Two-photon Rabi model: which of two sectors lies lower

A doublet (σz = ±1, σ₊ = σ₋† = |↑⟩⟨↓|) couples to an untruncated oscillator a. In units of a's quantum,
H = a†a + σz + 0.2(a² + a†²)(σ₊ + σ₋).
E₁ is the lowest energy among the states that H connects to |0,↓⟩ (no quanta), and E₂ the same for |1,↓⟩. Enclose E₂ − E₁.

Bounds are rounded outwards (lower ones down, upper ones up), and pivots are rounded down. Gaps come from the printed numbers.

First sector. a²σ₊ annihilates |0,↓⟩, and a†²σ₊ and a†²σ₋ alternately generate |0,↓⟩, |2,↑⟩, |4,↓⟩, |6,↑⟩, |8,↓⟩, …. In this chain d(n) = ⟨n|H|n⟩ and β(n) = ⟨n−1|H|n⟩², counting sites from 0.
|4j,↓⟩: d(2j) = 4j − 1, β(2j) = 0.04(4j)(4j−1).
|4j+2,↑⟩: d(2j+1) = (4j+2) + 1 = 4j + 3, β(2j+1) = 0.04(4j+2)(4j+1).
Thus d = −1, 3, 3, 7, 7, 11, 11, 15, … and β = 0, 0.08, 0.48, 1.2, 2.24, 3.6, 5.28, 7.28, ….

Second sector. a²σ₊ annihilates |1,↓⟩, and a†²σ₊ and a†²σ₋ alternately generate |1,↓⟩, |3,↑⟩, |5,↓⟩, |7,↑⟩, |9,↓⟩, ….
|4j+1,↓⟩: d(2j) = (4j+1) − 1 = 4j, β(2j) = 0.04(4j+1)(4j).
|4j+3,↑⟩: d(2j+1) = (4j+3) + 1 = 4j + 4, β(2j+1) = 0.04(4j+3)(4j+2).
Thus d = 0, 4, 4, 8, 8, 12, 12, 16, … and β = 0, 0.24, 0.8, 1.68, 2.88, 4.4, 6.24, 8.4, ….

In the first sector, ψ = (50, −4, 1) has Σψ² = 2517 and Σdψ² = −2500 + 48 + 3 = −2449, and the links subtract 2(200√0.08 + 4√0.48) ≥ 118.6, so ⟨H⟩ ≤ (−2449 − 118.6)/2517 ≤ −1.02. For any weight q > 0, a link can lower the energy by at most qψ(n)² + (β/q)ψ(n−1)², by a completed square. So H ≥ diag R, with R(n) = d(n) − q(n) − β(n+1)/q(n+1) and q(0) = 0. In the second sector, q(2j) = 0.64(4j+1) and q(2j+1) = 0.64(4j+3) give, for n ≥ 1,
R(2j) = 4j − 0.64(4j+1) − 0.0625(4j+2) = 1.19j − 0.765,
R(2j+1) = 4j + 4 − 0.64(4j+3) − 0.0625(4j+4) = 1.19j + 1.83.
Beyond site 3, R(n) ≥ R(4) = 1.615 ≥ x = −0.064, so there the pivots of H − x, eliminated inwards by p(n) = d(n) − x − β(n+1)/p(n+1), are at least q(n). From q(4) = 5.76, rounding down:
p(3): 8.064 − 2.88/5.76 → 7.564
p(2): 4.064 − 1.68/7.564 → 3.841
p(1): 4.064 − 0.8/3.841 → 3.855
p(0): 0.064 − 0.24/3.855 → 0.001
All are positive, so E₂ ≥ −0.064 > −1.02 ≥ E₁.

Conversely, for E₂, ψ = (50, −6, 1) has Σψ² = 2537 and Σdψ² = 144 + 4 = 148, and the links subtract 2(300√0.24 + 6√0.8) ≥ 304.6, so ⟨H⟩ ≤ (148 − 304.6)/2537 ≤ −0.061. For E₁, q(2j) = 0.8(4j) and q(2j+1) = 0.8(4j+2) give
R(2j) = 4j − 1 − 0.8(4j) − 0.05(4j+1) = 0.6j − 1.05,
R(2j+1) = 4j + 3 − 0.8(4j+2) − 0.05(4j+3) = 0.6j + 1.25.
Beyond site 3, R(n) ≥ R(4) = 0.15 ≥ x = −1.022, and from q(4) = 6.4:
p(3): 8.022 − 2.24/6.4 → 7.672
p(2): 4.022 − 1.2/7.672 → 3.865
p(1): 4.022 − 0.48/3.865 → 3.897
p(0): 0.022 − 0.08/3.897 → 0.001
Hence 0.956 ≤ E₂ − E₁ ≤ −0.061 + 1.022 = 0.961.

With more digits, and the two gaps' sum relative to the splitting of about 0.958:
last site kept | E₁ | E₂ | both gaps/splitting | decided | time
1 | [−1.02067, −1.01990] | [−0.0630, −0.0591] | 0.0049 | yes | 6 ms
2 | [−1.020549, −1.020506] | [−0.06242, −0.06209] | 3.9e-4 | yes | 7 ms
3 | [−1.0205323, −1.0205310] | [−0.062274, −0.062261] | 1.5e-5 | yes | 6 ms
So 0.958257 ≤ E₂ − E₁ ≤ 0.958272 from the last row, against 1 without the coupling. The last row's upper states have ⟨a†a⟩ ≈ 0.0112 and ⟨σz⟩ ≈ −0.990, against ⟨a†a⟩ ≈ 1.04 and ⟨σz⟩ ≈ −0.968 (uncertified).

With the couplings scaled by λ:
λ | E₂ − E₁
0.25 | [0.997, 0.998]
0.5 | [0.989, 0.990]
0.75 | [0.976, 0.977]
1 | [0.958, 0.959]
1.25 | [0.933, 0.934]
1.5 | [0.900, 0.901]
2 | [0.800, 0.801]